A band-filling lower bound for the Kondo lattice model on the stacked kagome lattice at n = 1

Spin-½ electrons move on an infinite three-dimensional lattice with sites A, B and C in each cell. Each site i also has a localized spin ½, labelled i′. Each cell's bonds, with the far end's cell offset in brackets, are of two types:
  α: A–B, A–C, B–C, B–A(1,0,0), C–A(0,1,0), B–C(1,−1,0), with t = 1
  β (between layers): A–A(0,0,1), B–B(0,0,1), C–C(0,0,1), with t = 0.5
Each site has six bonds.

  H = −Σ_bonds t T_ij + Σ_sites J_K S_i·S_i′,

with T_ij = Σ_σ (c†_iσ c_jσ + h.c.), n_i = n_i↑ + n_i↓ and S_i the spin at i. Here J_K = 6. There is n = 1 electron per site, and e is the ground-state energy per site. How well does Pauli's principle for composite fermions bound e?

Bounds are rounded outwards (lower ones down, upper ones up). Gaps and percentages come from the printed numbers.

All sites are equivalent, so a ground state averaged over lattice symmetries and spin rotations has ⟨n_iσ⟩ = 1/2. Let F_i = (S_i′·σ)c_i, with σ the Pauli matrices, and y = S_i·S_i′. Summed over spin, c†F = 2y and F†F = (3/4)n_i − 2y. The mean anticommutators are 1 for c and 3/4 − 2⟨y⟩ for F, with no cross term, and ⟨y⟩ ≥ −3/4 makes the latter at most 9/4. For any μ and λ, H − (μ − 3λ/4)N is a quadratic form in (c, F), and each level ε of the hopping matrix gives it the block [[ε − μ, 1.5 + λ/2], [1.5 + λ/2, λ]]. Since 0 ≤ A†A ≤ {A, A†} for any sum A of these operators, the matching block of occupations lies between 0 and diag(1, 9/4). Its least energy f is the sum of the negative eigenvalues of that diagonal matrix times the form's block. They solve E² − τE + D = 0, with τ the product's trace and D its determinant. With both spins,
  e ≥ μ − 0.75λ + 2 avg f(ε),
where avg is the mean over the levels.

At wave vector k the levels solve ε³ + (3 cos k₃)ε² − (4.5 + 2 cos k₁ + 2 cos k₂ + 2 cos(k₁ − k₂) − 1.5 cos 2k₃)ε + 4 + 4 cos k₁ + 4 cos k₂ − 5.25 cos k₃ − cos(k₁ + k₃) − cos(k₁ − k₃) + 4 cos(k₁ − k₂) − cos(k₂ + k₃) − cos(k₂ − k₃) − cos(k₁ − k₂ + k₃) − cos(k₁ − k₂ − k₃) + 0.25 cos 3k₃ = 0. Let w sum the products of t over the walks of j steps from A to each site. By j:
    1: 1 on B(−1,0,0), C(0,−1,0), B, C; 0.5 on A(0,0,−1), A(0,0,1). Σw² = 4.5.
    2: 4.5 on A; 1 on 20 sites; 0.25 on A(0,0,−2), A(0,0,2). Σw² = 40.375.
    3: 8.5 on 4 sites; 6.375 on A(0,0,−1), A(0,0,1); 4 on A; 2 on 10 sites; 1.5 on 24 sites; 1 on 12 sites; 0.75 on 8 sites; 0.125 on A(0,0,−3), A(0,0,3). Σw² = 496.8125.
    4: 40.375 on A; 18 on 4 sites; 15.5 on 8 sites; 15 on 4 sites; 14 on 4 sites; 8 on A(0,0,−1), A(0,0,1); 6.25 on A(0,0,−2), A(0,0,2); 6 on A(−1,1,0), A(1,−1,0); 4 on 28 sites; 3 on 4 sites; 2 on 26 sites; 1.5 on 24 sites; 1 on 16 sites; 0.5 on 8 sites; 0.0625 on A(0,0,−4), A(0,0,4). Σw² ≈ 7470.3.
    5: 102.875 on 4 sites; 85.3125 on A(0,0,−1), A(0,0,1); 80 on A; 46 on 4 sites; 44 on 4 sites; 42 on A(−1,1,0), A(1,−1,0); 41.25 on 8 sites; 33.75 on 8 sites; 31.25 on 8 sites; 25 on 8 sites; 22 on 4 sites; 18.75 on 8 sites; 15 on 4 sites; 10 on 18 sites; 8 on A(−1,−1,0), A(1,1,0); 7.5 on 8 sites; 6 on 4 sites; 5.15625 on A(0,0,−3), A(0,0,3); 5 on 32 sites; 4 on 4 sites; 2.5 on 56 sites; 2 on 10 sites; 1.25 on 24 sites; 1 on 12 sites; 0.3125 on 8 sites; 0.03125 on A(0,0,−5), A(0,0,5). Σw² ≈ 128090.
The moment M_j = avg ε^j is (−1)^j w at the start, and M_2j = Σw². These and longer walks give M_1 = 0, M_2 = 4.5, M_3 = −4, M_4 = 40.375, M_5 = −80, M_6 = 496.8125, M_7 = −1466.5 and M_8 ≈ 7470.3. Numbers marked ≈ are rounded from exact fractions, which the later steps use.

A site's |t| add up to 5, so x = ε/5 lies in [−1, 1], and any polynomial p(x) ≤ f there gives a bound. It suffices that p ≤ 0, p ≤ τ and p² − τp + D ≥ 0, which exact root isolation confirms. The mean of x^j is M_j/5^j.
  μ = −1.3, λ = 0.6: τ = ε + 2.65, D = 1.35ε − 5.535, p = −1.145x² + 2.521x − 1.377, and −1.75 + 2(−1.377 − 1.145 × 0.18) gives e ≥ −4.9162.
  μ = −1.4, λ = 0.7: τ = ε + 2.975, D = 1.575ε − 5.495625, p = −0.061x⁴ − 0.186x³ − 1.076x² + 2.601x − 1.294, and −1.925 + 2(−1.294 − 1.076 × 0.18 − 0.186 × (−0.032) − 0.061 × 0.0646) gives e ≥ −4.8964.
  μ = −1.5, λ = 0.7: τ = ε + 3.075, D = 1.575ε − 5.338125, p = −0.383x⁶ − 0.37x⁵ + 0.247x⁴ + 0.104x³ − 1.117x² + 2.526x − 1.24, and −2.025 + 2(−1.24 − 1.117 × 0.18 + 0.104 × (−0.032) + 0.247 × 0.0646 − 0.37 × (−0.0256) − 0.383 × 0.031796) gives e ≥ −4.8873.
For the last, with each entry rounded from its exact value:
ε | τ | D | roots | f | p
−5 | −1.925 | −13.213 | −4.723, 2.798 | −4.723 | −4.753
−3.75 | −0.675 | −11.244 | −3.708, 3.033 | −3.708 | −3.709
−2.5 | 0.575 | −9.276 | −2.772, 3.347 | −2.772 | −2.774
−1.25 | 1.825 | −7.307 | −1.940, 3.765 | −1.940 | −1.942
0 | 3.075 | −5.338 | −1.238, 4.313 | −1.238 | −1.240
1.25 | 4.325 | −3.369 | −0.674, 4.999 | −0.674 | −0.676
2.5 | 5.575 | −1.401 | −0.241, 5.816 | −0.241 | −0.245
3.75 | 6.825 | 0.568 | 0.084, 6.741 | 0 | −0.008
5 | 8.075 | 2.537 | 0.327, 7.748 | 0 | −0.233

Upper bounds come from trial states. Uncorrelated sites, filled at random so as to minimize just the on-site terms, have energy −4.5. A Fermi sea among frozen local spins (hardly any net spin) gives e ≤ −2.3258. Separate rods holding 5/9 of the bonds, in matrix-product states of bond dimension 120, give e ≤ −4.6864. A gap is the distance from a lower bound to −4.6864, relative to the energy −4.5 + 4.6864 = 0.1864 gained over the uncorrelated sites.

Higher degrees use longer walks:
highest degree allowed | μ | λ | lower bound | gap | seconds
2 | −1.3 | 0.6 | −4.9162 | 123% | 0.2
4 | −1.4 | 0.7 | −4.8964 | 113% | 0.1
6 | −1.5 | 0.7 | −4.8873 | 108% | 0.2
8 | −1.58 | 0.77 | −4.8794 | 104% | 0.2
12 | −1.61 | 0.78 | −4.8758 | 102% | 0.4
16 | −1.61 | 0.78 | −4.8751 | 101% | 0.6
24 | −1.62 | 0.78 | −4.8745 | 101% | 1

Bounding the two parts of H separately gives −1.8100 for the free band (at degree 24) and −4.5 for the on-site term, or −6.3100 together, a gap of 871%. The table's last row closes 88% of that. With λ = 0, which leaves out the identity for F†F, degree 24 gives −4.9560 in place of −4.8745.

Anderson's bound instead spreads one cell of H − μN over equivalent terms of an operator h on the sites A000 B000 C000 A001, numbered from 1, and takes its lowest level over all particle numbers. Sites are named by position, so B100 is site B of cell (1,0,0). The best weights, at μ = −0.03, round to
  h = −5.66(T_12 + T_13)/2 − 0.34 T_23 − 1.5 T_14 + 16.59 S_1·S_1′ + 1.41(S_2·S_2′ + S_3·S_3′)/2 + 0.48 n_1 − 0.38(n_2 + n_3)/2 − 0.01 n_4.
With 0, 1, 2, … electrons the lowest levels are about 0.00, −13.38, −14.49, −14.984, −14.990, −14.992, −14.60, −13.99, 0.18. The proved minimum gives e ≥ [−14.9916 − 0.03 × 3]/3 = −5.0272. A separate certificate, not shown, has less rounded coefficients, and its own minimum over all particle numbers gives −5.0269.
Below, n varies, and new upper bounds are from mean-field states or uncorrelated sites.
n | separate parts | degree 24 | cluster | upper bound
1/4 | −2.0364 | −1.7711 | −2.0602 | −1.1298
1/2 | −3.7623 | −3.0499 | −3.4130 | −2.2500
3/4 | −5.1879 | −4.0729 | −4.4036 | −3.3750
1 | −6.3100 | −4.8745 | −5.0269 | −4.6864
The cluster never beats the degree-24 bound here.

Result: −4.8745 ≤ e ≤ −4.6864, a gap of 101%. The lower bound comes from band filling at degree 24, by a separate certificate that is not shown.